Bose–Hubbard model on the stacked kagome lattice at filling 1

Each site of the infinite stacked kagome lattice (kagome layers directly above one another) holds any number of bosons, n = b†b. A site has 4 in-plane bonds and 2 interlayer bonds.
H = −Σ_in-plane K_ij − ½ Σ_interlayer K_ij + Σ u_i, with K_ij = b_i†b_j + h.c. and u = 4n(n − 1).
Bound e, the lowest energy per site at mean density ⟨n⟩ = 1.

Bounds and percentage ranges are rounded outwards (lower ends down, upper ends up). Gaps and other percentages come from the printed numbers.

Anderson's bound writes H as a sum of overlapping cluster Hamiltonians h, each at least its lowest level. Single bonds need no chemical potential here. Each h conserves N = Σ n, so small N can be diagonalized (levels at or near the minimum are rounded down, to certified floors). For the tail of large N, h is bounded by a sum of one-site floors, since ±K_ij ≤ n_i + n_j.
An in-plane bond has h = −K₁₂ + 0.2(u₁ + u₂). On |1, 1⟩, |2, 0⟩ (symmetrized) it is [0, −2; −2, 1.6]. For N = 0…3 the lowest levels are 0, −1, −1.3541, −0.924. For whole n the floor is 0.8n² − 1.8n ≥ 0.6n − 1.6 on each end, so h ≥ 0.6N − 3.2, which is at least −0.8 from N = 4 on.
An interlayer bond has 1/2 times the h of an in-plane bond.
So e ≥ 2 × (−1.3541) − 0.6771 ≥ −3.386.

For the star of bonds around a site, let h be 0.56u − 0.56n at the centre, plus the mean of 0.36u + 0.02n − 2K over its 4 in-plane neighbours, plus the mean of 0.08u + 0.06n − 0.5K over its 2 interlayer neighbours. For N = 0…10 the lowest levels are 0, −1.374, −2.018, −2.463, −2.768, −2.965, −3.07, −3.0872, −3.015, −2.854, −2.605, and none is below −2.271 from there to N = 15. For whole n the floor is 2.24n² − 5.3n ≥ 0.7n − 3.76 on the centre, 0.36n² − 0.855n ≥ 0.7n − 1.67 on each of 4 tips and 0.16n² − 0.38n ≥ 0.7n − 1.8 on each of 2 tips, so h ≥ 0.7N − 14.04, which is at least −2.84 from N = 16 on. The stars add up to H with u replaced by u − 0.48n, so e ≥ 0.48 − 3.0872 ≥ −2.608.

Trial states bound e from above. The best Gutzwiller product of one-site states that was found has probabilities P(0), P(1), … ≈ 0.221, 0.574, 0.188, 0.016, 0.001, <0.001, … with |⟨b⟩| = 0.92. From its unrounded amplitudes, on-site energy 1.913 and hopping −4.25 give e ≤ −2.337. Products of clusters of 2 sites, holding 1/4 of the in-plane bonds, give −2.352. Those of 3 sites, holding 1/2 of the in-plane bonds, give −2.371.

In the table, a cluster's bonds first have equal weights within a class, each with its share of its ends. Then each u, n and bond gets its own weight. The chemical potential is optimized for every entry. Sectors up to the listed N (lower for a row's smaller clusters) are certified one by one, on symmetric states, which hold the lowest level by Perron–Frobenius. A star's rim is the bonds among its tips. Gaps from the reweighted bounds to −2.371 are relative to T = 4.25, the size of the hopping energy in the cluster product.
clusters | sites | N ≤ | states in the largest sector | e ≥ (equal) | e ≥ (reweighted) | gap | seconds
bonds | 2, 2 | 24 | 13 | −3.386 | −3.386 | 24% | 0.2
triangles + interlayer bonds | 3, 2 | 7 | 8 | −3.073 | −3.067 | 16% | 0.09
4-rings | 4 | 8 | 45 | −2.951 | −2.951 | 14% | 0.05
stars | 7 | 17 | 5104 | −2.615 | −2.607 | 5.6% | 2
stars with their rims | 7 | 17 | 9733 | −2.644 | −2.607 | 5.6% | 4

Once averaged over the lattice's symmetries, a state has the same ⟨n⟩, ⟨u⟩ and ⟨K⟩ throughout each class, and reweighting exploits that. The optimum of the equally weighted stars with their rims has these uncertified averages:
part | averages | its best share of the class's u or K
α: 1 site of degree 6 | ⟨n⟩ = 0.99, ⟨u⟩ = 1.78 | 0.55
β: 4 sites of degree 2 | ⟨n⟩ = 1.01, ⟨u⟩ = 1.70 | 0.37
γ: 2 sites of degree 1 | ⟨n⟩ = 0.99, ⟨u⟩ = 1.47 | 0.08
4 in-plane bonds α–β | ⟨K⟩ = 1.72 | 0.96
2 interlayer bonds α–γ | ⟨K⟩ = 1.69 | 1.00
2 in-plane bonds β–β | ⟨K⟩ = 1.81 | 0.04
After reweighting, ⟨u⟩ = 1.75 on sites, ⟨K⟩ = 1.75 on in-plane bonds and ⟨K⟩ = 1.71 on interlayer bonds. Leaving the weights of n, of u or of the bonds unoptimized gives −2.611, −2.635 or −2.638. With all weights free, also making equivalent sites agree on every P(n) up to n = 4 adds nothing visible. At the reweighted optimum (−2.607) the 7-site cluster has N = 7, and P(n) ≈ 0.206, 0.600, 0.182, 0.012, <0.001, … on a site of degree 6, against 0.219, 0.579, 0.187, 0.015, <0.001, … in the cluster product. Thus −2.607 ≤ e ≤ −2.371, and the Gutzwiller bound is too high by 0.80% to 6.4% of T.

With the hopping scaled by s, using reweighted stars:
s | e ≥ | Gutzwiller e ≤ | its largest |⟨b⟩|
1/4 | −0.110 | 0.000 | 0
1/2 | −0.647 | −0.432 | 0.78
3/4 | −1.558 | −1.314 | 0.88
5/4 | −3.720 | −3.426 | 0.94
3/2 | −4.869 | −4.555 | 0.96
2 | −7.226 | −6.881 | 0.97
As e is concave in s, the true hopping energy at s = 1 is at least (−7.226 + 2.371)/1 = −4.855 and at most (−2.371 + 0.647)/0.5 = −3.448.